The 5gπ level of He⁺ beside an antiproton at R = 12 bohr

An electron in ℝ³ has H = −½Δ − 2/r_A + 1/r_B in atomic units, with A and B fixed 12 apart. In ξ = (r_A+r_B)/12 and η = (r_B−r_A)/12, 5gπ has axial angular momentum m = 1, no node in ξ and 3 nodes in η. We enclose the 5gπ eigenvalue E.

Bounds are rounded outwards (lower ones down, upper ones up). Gaps and percentages come from the printed numbers, unless stated otherwise.

At R = 0 the level is the 5g state of charge 1, at −1/50. At large R, 5gπ becomes A's n = 5 parabolic state with n₁ = 0, n₂ = 3, at −2/25.

With E = −(1/72)p², 2r_Ar_B(H−E) splits into
X = −∂(ξ²−1)∂ + 1/(ξ²−1) + p²(ξ²−1) − 12ξ on ξ > 1 and Y = −∂(1−η²)∂ + 1/(1−η²) + p²(1−η²) − 36η on |η| < 1.
Let α be X's lowest eigenvalue, and β Y's fourth. Both grow with p, and they cancel at the p of 5gπ. So any p and λ with α ≥ λ ≥ −β prove E ≥ −(1/72)p², and the reverse inequalities prove the reverse.

For a lower bound take p = 1.25 and λ = −20.5, and put ν = 12/2p = 24/5 and x = 2.5(ξ−1). Expand in Laguerre functions, f = √x e^(−x/2) Σ cₖLₖ⁽¹⁾(x), whose squared norms go as the binomials C(k+1,1). X is the diagonal 5(k+1) − ν(ν−1) − 12, plus D†D with D = x d/dx + x/2 − 19/5, minus 1.25/(x+5). D†D is a sum of squares that link neighbouring k. The last term is −1/4 plus more squares, since f²x/(x+5) is the minimum of (f−d)² + xd²/5 over a second series d with coefficients dₖ. Dropping the squares that reach k ≥ 3 can only lower X + 20.5. It leaves a diagonal tail ≥ 10.0 and this form, exact in the proof and rounded here:
−4.99c₀² + 0.02c₁² + 15.03c₂² + (3.3c₀ + 2c₁)² + 2(2.3c₁ + 3c₂)² + 0.25(c₀ − d₀)² + 0.5(c₁ − d₁)² + 0.75(c₂ − d₂)² + 0.1(d₀ − d₁)² + 0.3(d₁ − d₂)².
Gaussian elimination, here and below on the exact form, gives the pivots 0.350 (d₀), 5.97 (c₀), 0.871 (d₁), 7.60 (c₁), 0.944 (d₂), 8.48 (c₂). Each negative one counts an eigenvalue under λ, and with no negative pivot, α ≥ −20.5.

On series Σ (2l+1)uₗPₗ⁽¹⁾(η) of associated Legendre functions, Y − 20.5 has the form Σ C(l+1,2)[(2l+1)(l²+l−56.5)uₗ² + 36(l+2)(uₗ−uₗ₊₁)² + 1.5625(l+2)(l+3)(uₗ−uₗ₊₂)²/(2l+3)]. Dropping the squares that reach l ≥ 8 leaves a tail ≥ 15.5 and this symmetric 7×7 band matrix:
l | diagonal | to l+1 | to l+2 | pivot
1 | −51.75 | −108 | −3.75 | −51.8
2 | −204.1 | −432 | −13.39 | 21.3
3 | −322 | −1080 | −31.25 | −8775
4 | 28.05 | −2160 | −59.66 | 226
5 | 1700 | −3780 | −101.0 | −18820
6 | 5929 | −6048 | – | 6918
7 | 5939 | – | – | 693
With 3 negative pivots, β ≥ 20.5 and E ≥ −(1/72)(1.25)² ≥ −0.0218.

For an upper bound keep every square, but set the coefficients with k ≥ 3 or l ≥ 8 to zero, which can only raise α and β. At p = 1.1, λ = −24.5 and ν = 60/11, X + 24.5 gives
−7.648c₀² − 6.495c₁² + 3.457c₂² + (3.955c₀ + 2c₁)² + 2(2.955c₁ + 3c₂)² + 3(1.955c₂)² + 0.25(c₀ − d₀)² + 0.5(c₁ − d₁)² + 0.75(c₂ − d₂)² + 0.1136(d₀ − d₁)² + 0.3409(d₁ − d₂)² + 0.6818d₂²,
which is about −6.7 at (d₀, c₀, d₁, c₁, d₂, c₂) = (0, −2, 1, 2, 0, −1), so α < −24.5. Y − 24.5 gives Σ C(l+1,2)[(2l+1)(l²+l−60.5)uₗ² + 36(l+2)(uₗ−uₗ₊₁)² + 1.21(l+2)(l+3)(uₗ−uₗ₊₂)²/(2l+3)]:
l | diagonal | to l+1 | to l+2 | pivot
1 | −64.60 | −108 | −2.904 | −64.6
2 | −267.1 | −432 | −10.37 | −86.6
3 | −497.9 | −1080 | −24.2 | 1610
4 | −348.4 | −2160 | −46.2 | −1005
5 | 1010 | −3780 | −78.18 | 5720
6 | 4946 | −6048 | – | 2580
7 | 13488 | – | – | −925
With 4 negative pivots, β < 24.5 and E < −0.0168.

Keeping N Laguerre and L Legendre terms, and tuning p, gives these bounds on E. The spreads are the distances between the two bounds on α, and on β, at the true p.
N | L | α spread | β spread | lower | upper | gap/(−E) | time
0 | 0 | – | – | −0.687 | none | – | 7 ms
2 | 5 | 5 | 24 | −0.0490 | −0.0100 | 215% | 9 ms
3 | 7 | 0.7 | 4 | −0.0208 | −0.0172 | 20% | 8 ms
4 | 9 | 0.01 | 0.06 | −0.018199 | −0.018143 | 0.31% | 9 ms
5 | 11 | 1×10⁻⁵ | 0.0001 | −0.018154455 | −0.018154357 | 0.00054% | 8 ms
6 | 13 | 3×10⁻⁷ | 6×10⁻⁸ | −0.01815437104 | −0.01815437077 | 1.5×10⁻⁶% | 10 ms
The first row, with no squares, solves 4p + 6/p − 36/p² = 28.25. With long cuts but one whole group of squares omitted, the bound is −0.277 without 36(1−η) (1426% too low), −0.0232 without D†D (28% too low), −0.01888 without p²(1−η²) (4.0% too low) and −0.01827 without the differences of the dₖ (0.64% too low).

Uncertified, the eigenfunctions of X and Y for 5gπ have ⟨ξ⟩ = 4.155, ⟨ξ²⟩ = 19.01, ⟨η⟩ = 0.039 and ⟨η²⟩ = 0.313. So ⟨1/r_A⟩ = (1/6)(4.155 + 0.039)/(19.01 − 0.313) = 0.0374, ⟨1/r_B⟩ = (1/6)(4.155 − 0.039)/(19.01 − 0.313) = 0.0367. Their unrounded values give ⟨−½Δ⟩ = 0.0199 and, by the virial theorem, dE/dR = −0.00015.

Changing the number of η nodes from 3, cuts that reach a gap of 0.01% before rounding give:
level | ξ, η nodes | p | N | L | E
2pπ | 0, 0 | 5.5 | 3 | 10 | [−0.41778, −0.41775]
3dπ | 0, 1 | 3.1 | 2 | 10 | [−0.13083, −0.13081]
4fπ | 0, 2 | 1.7 | 3 | 10 | [−0.037958, −0.037955]
5gπ | 0, 3 | 1.1 | 5 | 11 | [−0.018155, −0.018154]
6hπ | 0, 4 | 0.95 | 6 | 11 | [−0.012461, −0.012459]